Ten spin-polarized electrons on Haldane's sphere at 2l = 21 with V₁ repulsion

N = 10 spin-polarized electrons share the 22 orbitals of one Landau level on a sphere, a finite shell with l = 21/2. That is the value 2l = (5/2) N − 4 of Jain's ν = 2/5 state. With n_m the number of pairs of angular momentum 2l − m (m odd), and Haldane's pseudopotentials V_m as coefficients,
H = n₁.
Bound the ground-state energy E.

Bounds are rounded outwards (lower ones down, upper ones up). Gaps come from the printed numbers.

The 11 numbers n_m ≥ 0 sum to 45. Spread evenly over the pair states they give 7.99, the mean energy of all 646,646 states. The occupations 1000011111000000111100 of the L_z orbitals give E ≤ 4.63. An unrestricted determinant (0.1 s) gives E ≤ 4.07. The best vector in 16,660 occupation states (0.7 s) gives E ≤ 2.30. Gaps to the best upper bound are given as shares of the 5.69 gained below that mean.

Minimizing ⟨H⟩ over mean n_m, under conditions that every state obeys, bounds E from below. The rank-k density multipole has the square G_k = 10 + 2 Σ R_k(m) n_m ≥ 0, where the 6j symbol in R_k(m) = 22(−1)^m{21/2 21/2 21−m; 21/2 21/2 k} makes it a polynomial in x = (21 − m)(22 − m)/241.5 − 1: R₁ = x, R₂ = (483 x² + 2 x − 161)/320.
The G_k with k ≤ 12 leave the bound at the trivial 0. So does the full linear program, which leaves a gap of 40%.

For cubic O, O†O + OO† has no three-body part, so it constrains the n_m too. Its positivity for O = a†a†a† (T1: 27 blocks up to 4×4, 40 ms) gives 0.78 (gap 27%). Adding O = a†a†a (T2: 31 blocks up to 11×11, 0.1 s) gives 1.94 (gap 6.3%). In all, 1.94 ≤ E ≤ 2.30, with the lower bound from the run with T2, whose own certificate isn't printed.

The mean n_m for m ≤ 19 at each optimum, and the structure factor from all the unrounded n_m (uncertified):
m | x | spread evenly | linear program | + T1, T2 | best trial
1 | 0.74 | 7.99 | 0 | 1.94 | 2.30
3 | 0.42 | 7.21 | 17.07 | 13.33 | 12.76
5 | 0.13 | 6.43 | 6.65 | 6.49 | 6.14
7 | −0.13 | 5.65 | 0.35 | 3.38 | 3.87
9 | −0.35 | 4.87 | 4.68 | 4.73 | 5.33
11 | −0.54 | 4.09 | 5.29 | 5.67 | 5.54
13 | −0.70 | 3.31 | 7.58 | 4.16 | 3.81
15 | −0.83 | 2.53 | 1.58 | 2.70 | 2.30
17 | −0.92 | 1.75 | 0.84 | 1.52 | 1.56
19 | −0.98 | 0.97 | 0 | 0.88 | 1.12
G_k/10 for k = 1, …, 12, linear program: 0, 0, 0, 0, 2.21, 2.37, 0.77, 0.93, 0, 0.32, 0, 0.
+ T1, T2: 0.00, 0.09, 0.22, 0.43, 1.59, 1.70, 0.96, 0.64, 0.43, 0.27, 0.22, 0.33.
Best trial: 0.00, 0.10, 0.27, 0.54, 1.35, 1.71, 0.94, 0.64, 0.42, 0.29, 0.26, 0.36.

With the same H and other fluxes:
2l | E ≥ | E ≤
19 | 3.25 | 3.82
20 | 2.56 | 3.17
21 | 1.94 | 2.30
22 | 1.35 | 2.06
The cusp E(20) + E(22) − 2E(21) lies between −0.69 and 1.35, which leaves its sign open.